Temple–Kato bounds from the top down for a linear rotor in an axial field

(a) A linear rotor has H = L² + V with V = 2 cos θ + cos²θ, in units of its rotational constant. E₀ < E₁ < … are its levels with L_z = 2. Starting from a crude lower bound on E₂, enclose E₁ and then E₀.
(b) As in (a), with V = 2 cos θ + 4 cos²θ.

Bounds are rounded outwards (lower ones down, upper ones up), and energy variances are rounded up. Gaps and percentages come from the rounded numbers as printed.

(a) Writing ψ = f(θ) sin²θ e^(2iϕ) turns H into −∇² + V on f, where ∇²f = f″ + 5f′ cot θ, with weight sin⁵θ, and V gains the constant 6. With c = cos θ ∈ [−1, 1] and the constant 6 included, V = c² + 2c + 6.

Without V, level n is n(n + 5). Since
  V − 5 = c² + 2c + 1 = (c + 1)² ≥ 0
min–max gives E₂ ≥ 14 + 5 = 19.

Write η for a state's mean energy and σ² for its variance. For χ = 1/12 + c − c²/4, (H − 12)χ = −c⁴/4 + c³/2 + c²/12 + c/6. Averaging over the normalized measure, ⟨cⁿ⁺²⟩/⟨cⁿ⟩ = (n + 1)/(n + 7) and odd moments vanish, so ⟨c²⟩ = 1/7, ⟨c⁴⟩ = 1/21, ⟨c⁶⟩ = 5/231 and ⟨c⁸⟩ = 5/429. Then
  ‖χ‖² = ⟨c⁴/16 − c³/2 + 23c²/24 + c/6 + 1/144⟩ = 1/336 + 23/168 + 1/144 = 37/252
  (χ, (H − 12)χ) = ⟨c⁶/16 − 3c⁵/8 + 11c⁴/24 + c³/12 + 25c²/144 + c/72⟩ = 5/3696 + 11/504 + 25/1008 = 19/396
  ‖(H − 12)χ‖² = ⟨c⁸/16 − c⁷/4 + 5c⁶/24 + 25c⁴/144 + c³/36 + c²/36⟩ = 5/6864 + 25/5544 + 25/3024 + 1/252 = 1889/108108
so η₁ = 12 + (19/396)/(37/252) = 5017/407 and σ₁² = (1889/108108)/(37/252) − (133/407)² < 0.0123. As (H − E₁)(H − 19) ≥ 0, E₁ ≥ 5017/407 − 0.0123/(19 − 5017/407) > 12.32493.

Now E₁ ≥ 49/4 serves in Temple's inequality for the lowest level. For f = 1 − c/3, (H − 6)f = c²/3 − c³/3. With the same moments,
  ‖f‖² = ⟨c²/9 − 2c/3 + 1⟩ = 1/63 + 1 = 64/63
  (f, (H − 6)f) = ⟨c⁴/9 − 4c³/9 + c²/3⟩ = 1/189 + 1/21 = 10/189
  ‖(H − 6)f‖² = ⟨c⁶/9 − 2c⁵/9 + c⁴/9⟩ = 5/2079 + 1/189 = 16/2079
so η = 6 + (10/189)/(64/63) = 581/96 and σ² = (16/2079)/(64/63) − (5/96)² < 0.00487. Thus E₀ ≥ 581/96 − 0.00487/(49/4 − 581/96) > 6.05129.

Since E₀ ≤ 581/96, also (H − 581/96)(H − E₁) ≥ 0, and χ gives Kato's E₁ ≤ 5017/407 + 0.0123/(5017/407 − 581/96) < 12.32875.

So 6.05129 ≤ E₀ ≤ 6.05209, a gap of 0.011% of the height above the bottom of the well (7.05). Numerically (uncertified) E₀ ≈ 6.051606. On the same scale the lower bound misses it by 0.0045%, and the upper by 0.0069%. The interval 12.32493 ≤ E₁ ≤ 12.32875, around the numerical 12.326473, is 0.061% of the numerical spacing.

(b) With c = cos θ ∈ [−1, 1] and the constant 6 included, V = 4c² + 2c + 6.

Without V, level n is n(n + 5). Since
  V − 23/4 = 4c² + 2c + 1/4 = 4(c + 1/4)² ≥ 0
min–max gives E₂ ≥ 14 + 23/4 = 79/4.

For χ = 1/10 + c − 3c²/10, (H − 13)χ = −6c⁴/5 + 17c³/5 + 3c²/10 − 4c/5 − 1/10. Averaging over the normalized measure, ⟨cⁿ⁺²⟩/⟨cⁿ⟩ = (n + 1)/(n + 7) and odd moments vanish, so ⟨c²⟩ = 1/7, ⟨c⁴⟩ = 1/21, ⟨c⁶⟩ = 5/231 and ⟨c⁸⟩ = 5/429. Then
  ‖χ‖² = ⟨9c⁴/100 − 3c³/5 + 47c²/50 + c/5 + 1/100⟩ = 3/700 + 47/350 + 1/100 = 26/175
  (χ, (H − 13)χ) = ⟨9c⁶/25 − 111c⁵/50 + 319c⁴/100 + 22c³/25 − 37c²/50 − 9c/50 − 1/100⟩ = 3/385 + 319/2100 − 37/350 − 1/100 = 254/5775
  ‖(H − 13)χ‖² = ⟨36c⁸/25 − 204c⁷/25 + 271c⁶/25 + 99c⁵/25 − 511c⁴/100 − 29c³/25 + 29c²/50 + 4c/25 + 1/100⟩ = 12/715 + 271/1155 − 73/300 + 29/350 + 1/100 = 2526/25025
so η₁ = 13 + (254/5775)/(26/175) = 5704/429 and σ₁² = (2526/25025)/(26/175) − (127/429)² < 0.592. As (H − E₁)(H − 79/4) ≥ 0, E₁ ≥ 5704/429 − 0.592/(79/4 − 5704/429) > 13.2043.

Now E₁ ≥ 13 serves in Temple's inequality for the lowest level. For f = 1 − c/4 − c²/4, (H − 6)f = −c⁴ − 3c³/2 + c/2 + 1/2. With the same moments,
  ‖f‖² = ⟨c⁴/16 + c³/8 − 7c²/16 − c/2 + 1⟩ = 1/336 − 1/16 + 1 = 79/84
  (f, (H − 6)f) = ⟨c⁶/4 + 5c⁵/8 − 5c⁴/8 − 13c³/8 − c²/4 + 3c/8 + 1/2⟩ = 5/924 − 5/168 − 1/28 + 1/2 = 271/616
  ‖(H − 6)f‖² = ⟨c⁸ + 3c⁷ + 9c⁶/4 − c⁵ − 5c⁴/2 − 3c³/2 + c²/4 + c/2 + 1/4⟩ = 5/429 + 15/308 − 5/42 + 1/28 + 1/4 = 909/4004
so η = 6 + (271/616)/(79/84) = 11241/1738 and σ² = (909/4004)/(79/84) − (813/1738)² < 0.0226. Thus E₀ ≥ 11241/1738 − 0.0226/(13 − 11241/1738) > 6.4643.

Since E₀ ≤ 11241/1738, also (H − 11241/1738)(H − E₁) ≥ 0, and χ gives Kato's E₁ ≤ 5704/429 + 0.592/(5704/429 − 11241/1738) < 13.3828.

So 6.4643 ≤ E₀ ≤ 6.4678, a gap of 0.052% of the height above the bottom of the well (6.72). Numerically (uncertified) E₀ ≈ 6.46649. On the same scale the lower bound misses it by 0.033%, and the upper by 0.019%. The interval 13.2043 ≤ E₁ ≤ 13.3828, around the numerical 13.28426, is 2.6% of the numerical spacing.